Dicke model of 50 qubits with a direct dipole coupling

N = 50 qubits with Pauli matrices X, Y, Z couple to an untruncated mode through q = a + a† and y = ΣXᵢ/√N. In units of a's quantum,
H = a†a + 0.125ΣZᵢ + 0.5qy + 0.1y².
Enclose the ground energy E over all spin sectors, and ⟨q²⟩.

Bounds are rounded outwards (lower ones down, upper ones up), and product states' energies are rounded up. Gaps come from the printed numbers.

With |A|² = A†A, a†a = |a − a†|²/4 + q²/4 − 1/2, so the commuting coordinates x = (q, y) have the potential xᵀKx/4, with K = [1, 1; 1, 0.4]. The qubits' splitting is Δ = 0.25. If their total spin were an oscillator (Holstein–Primakoff), the squared frequencies would be the eigenvalues of diag(1, 0.25)(K + diag(0, 0.25)), so z² − 1.1625z − 0.0875 = 0 and z ≈ −0.0709, 1.23. A negative root means that ⟨X⟩ = 0 is unstable at large N, so there is no estimate. A product state with ⟨X⟩ = 0.912, and each mode in its best Gaussian state, gives E ≤ −8.7849. Ritz's method on 3321 permutation-symmetric states about it gives E ≤ −8.8129, a gain of C ≈ 0.0280.

From below, subtract |A|²/4 for one operator A on each mode and each qubit, as if the ground state were a Gaussian in x.
For a: A = (a − a†) + 0.99q + 0.99y. Its commutator leaves (0.99 − 1)/2 = −0.005.
For a qubit: A = −icY + 0.775(X − y/√50) + (0.14q + 0.143y)/√50. Its own X has the weight 0.775 + (0.143 − 0.775)/50 = 0.76236, so c = 0.25/0.76236 ≈ 0.32793 makes the commutator supply 0.125Z. In the sum over the group, Σ(X − y/√N)² = N − y² and its cross terms cancel, so the group costs 50(c² + 0.775²)/4 ≤ 8.8521.
Let W's rows be the linear forms in x that end each A. What is left of K is
K + diag(0, 0.775²) − WᵀW = [0.0003, −0.00012; −0.00012, 0.000076].
That is positive semidefinite, with the nonzero pivots 3.0e-4, 2.8e-5, so E ≥ −0.005 − 8.8521 = −8.8571.

With more digits, and with parts of W left out:
restriction | lower bound | gap/C | time
no x in the mode's A (adiabatic) | −9.288 | 17 | 10 ms
W diagonal | −9.350 | 19 | 10 ms
no q in the qubits' A | −8.856 | 1.5 | 10 ms
no y in the mode's A | −9.282 | 17 | 10 ms
no restriction | −8.8507 | 1.4 | 10 ms

Re-optimized squares give H + 0.01q² ≥ −8.4521 and H − 0.01q² ≥ −9.2943. Subtracting E ≤ −8.8129 and dividing shows 36.08 ≤ ⟨q²⟩ ≤ 48.14 in the ground state, where a's vacuum has 1.

With one thing changed, and C taken afresh in each row:
change | product state's ⟨X⟩ | its energy | oscillator estimate | E | gap/C
mode–qubit couplings × 0.25 | 0 | −6.150000 | −6.180560 | [−6.180453, −6.180421] | 0.0011
× 0.5 | 0 | −6.150000 | −6.205120 | [−6.205098, −6.205070] | 5.1e-4
× 0.75 | 0 | −6.15000 | −6.27120 | [−6.27112, −6.27088] | 0.0020
× 1.5 | 0.991 | −23.5454 | unstable | [−23.5644, −23.5491] | 4.1
× 2 | 0.998 | −45.2148 | unstable | [−45.2259, −45.2175] | 3.1
each N × 4 | 0.91 | −35.191 | unstable | [−35.257, −35.219] | 1.4
each N × 20 | 0.909 | −176.024 | unstable | [−176.090, −176.052] | 1.4